Overlapping pair projectors on a graph of six sites and six bonds

Each site has d states, and Pᵢⱼ projects two sites on the pair state (i,j) = Σₖ|kk⟩/√d. Enclose the lowest eigenvalue E₀ of
  (a) H = −4P₁₂ − 3P₂₃ − 2P₂₄ − 2P₂₅ − 2P₄₅ − 4P₅₆, with d = 5
  (b) H = −3P₁₂ − 3P₂₃ − 3P₂₄ − P₂₅ − P₄₅ − 3P₅₆, with d = 5
  (c) H = −P₁₂ − P₂₃ − 3P₂₄ − 2P₂₅ − 2P₄₅ − 3P₅₆, with d = 4
  (d) H = −P₁₂ − P₂₃ − P₂₄ − 2P₂₅ − 2P₄₅ − 2P₅₆, with d = 3

Bounds, including intermediate ones, are rounded outwards (lower ones down, upper ones up). Percentages come from the rounded numbers as printed.

(a) Giving each term its own lowest eigenvalue, E₀ ≥ −17. Two projectors that share a site obey PP′P = P/d², so their ranges overlap by 1/d. Divide each bond's coupling into weights w for its two ends. Around one site, Σ wP is then at most the top eigenvalue of the Gram matrix with diagonal w and other entries √(ww′)/d. That matrix is diagonal plus rank one, so a number λ, no less than any w, is at least that eigenvalue if Σ w/(dλ − (d − 1)w) ≤ 1. Split −H into the left sides of
  4P₁₂ + 3P₂₃ + 2P₂₄ + (1/2)P₂₅ ≤ 4.61, as 4/7.05 + 3/11.05 + 2/15.05 + 0.5/21.05 ≤ 0.9956
  (3/2)P₂₅ + 2P₄₅ + 4P₅₆ ≤ 4.27, as 1.5/15.35 + 2/13.35 + 4/5.35 ≤ 0.9952
So E₀ ≥ −8.88.

For an upper bound, take 2a + b with a = (1,2)(3,4)(5,6), b = (1,4)(2,3)(5,6). Two such products, drawn together, form loops, and overlap by d^(loops − pairs). Pᵢⱼ multiplies that by 1 if i and j are an odd number of steps apart on a loop, by 1/d if an even number, and by 1/d² if on different loops. So
  ⟨a|H|a⟩ = −(8 + 9/25) = −209/25
  ⟨a|b⟩ = 1/5, ⟨a|H|b⟩ = −(1/5)(11 + 2/5 + 4/25) = −289/125
  ⟨b|H|b⟩ = −(7 + 10/25) = −37/5
and ⟨H⟩ = [4·(−209/25) + 4·(−289/125) − 37/5]/[4 + 4·(1/5) + 1] = −6261/725 ≤ −8.6358.

Hence −8.88 ≤ E₀ ≤ −8.6358, a gap of 3.1% of the trial energy's depth below the spectrum's mean (at −17/25).

(b) Term by term, E₀ ≥ −14. Split −H into the left sides of
  3P₁₂ + 3P₂₃ + 3P₂₄ ≤ 4.2, as 3/9 + 3/9 + 3/9 = 1
  P₂₅ + P₄₅ + 3P₅₆ ≤ 3.13, as 1/11.65 + 1/11.65 + 3/3.65 ≤ 0.9936
So E₀ ≥ −7.33.

For an upper bound, take a + b + c with a = (1,2)(3,4)(5,6), b = (1,3)(2,4)(5,6), c = (1,4)(2,3)(5,6). So
  ⟨a|H|a⟩ = −(6 + 8/25) = −158/25
  ⟨a|b⟩ = 1/5, ⟨a|H|b⟩ = −(1/5)(9 + 3/5 + 2/25) = −242/125
  ⟨a|c⟩ = 1/5, ⟨a|H|c⟩ = −(1/5)(9 + 3/5 + 2/25) = −242/125
  ⟨b|H|b⟩ = −(6 + 8/25) = −158/25
  ⟨b|c⟩ = 1/5, ⟨b|H|c⟩ = −(1/5)(9 + 3/5 + 2/25) = −242/125
  ⟨c|H|c⟩ = −(6 + 8/25) = −158/25
and ⟨H⟩ = [−158/25 + 2·(−242/125) + 2·(−242/125) − 158/25 + 2·(−242/125) − 158/25]/[1 + 2·(1/5) + 2·(1/5) + 1 + 2·(1/5) + 1] = −7.28.

Hence −7.33 ≤ E₀ ≤ −7.28, a gap of 0.74% of the trial energy's depth below the spectrum's mean (at −14/25).

(c) Term by term, E₀ ≥ −12. Split −H into the left sides of
  P₁₂ + P₂₃ + 2P₂₄ + (1/2)P₂₅ ≤ 2.32, as 1/6.28 + 1/6.28 + 2/3.28 + 0.5/7.78 ≤ 0.9925
  P₂₄ + (1/2)P₄₅ ≤ 1.06, as 1/1.24 + 0.5/2.74 ≤ 0.9890
  (3/2)P₂₅ + (3/2)P₄₅ + 3P₅₆ ≤ 3.38, as 1.5/9.02 + 1.5/9.02 + 3/4.52 ≤ 0.9964
So E₀ ≥ −6.76.

For an upper bound, take 4a + b with a = (1,3)(2,4)(5,6), b = (1,3)(2,5)(4,6). So
  ⟨a|H|a⟩ = −(6 + 6/16) = −51/8
  ⟨a|b⟩ = 1/4, ⟨a|H|b⟩ = −(1/4)(8 + 2/4 + 2/16) = −69/32
  ⟨b|H|b⟩ = −(2 + 10/16) = −21/8
and ⟨H⟩ = [16·(−51/8) + 8·(−69/32) − 21/8]/[16 + 8·(1/4) + 1] = −975/152 ≤ −6.4144.

Hence −6.76 ≤ E₀ ≤ −6.4144, a gap of 6.1% of the trial energy's depth below the spectrum's mean (at −3/4). Numerically (uncertified) E₀ ≈ −6.5836, so the lower bound has 51% of the slack.

(d) Term by term, E₀ ≥ −9. Split −H into the left sides of
  P₁₂ + P₂₃ + P₂₄ + (1/2)P₂₅ ≤ 1.8, as 1/3.4 + 1/3.4 + 1/3.4 + 0.5/4.4 ≤ 0.9960
  (3/2)P₂₅ + 2P₄₅ + 2P₅₆ ≤ 3.09, as 1.5/6.27 + 2/5.27 + 2/5.27 ≤ 0.9983
So E₀ ≥ −4.89.

For an upper bound, take 2a + 2b + c with a = (1,2)(3,4)(5,6), b = (1,6)(2,3)(4,5), c = (1,4)(2,5)(3,6). So
  ⟨a|H|a⟩ = −(3 + 6/9) = −11/3
  ⟨a|b⟩ = 1/9, ⟨a|H|b⟩ = −(1/9)(8 + 1/3) = −25/27
  ⟨a|c⟩ = 1/9, ⟨a|H|c⟩ = −(1/9)(8 + 1/3) = −25/27
  ⟨b|H|b⟩ = −(3 + 6/9) = −11/3
  ⟨b|c⟩ = 1/9, ⟨b|H|c⟩ = −(1/9)(8 + 1/3) = −25/27
  ⟨c|H|c⟩ = −(2 + 7/9) = −25/9
and ⟨H⟩ = [4·(−11/3) + 8·(−25/27) + 4·(−25/27) + 4·(−11/3) + 4·(−25/27) − 25/9]/[4 + 8·(1/9) + 4·(1/9) + 4 + 4·(1/9) + 1] = −1267/291 ≤ −4.3539.

Hence −4.89 ≤ E₀ ≤ −4.3539, a gap of 16% of the trial energy's depth below the spectrum's mean (at −1). Numerically E₀ ≈ −4.7761, so the upper bound has 79% of the slack.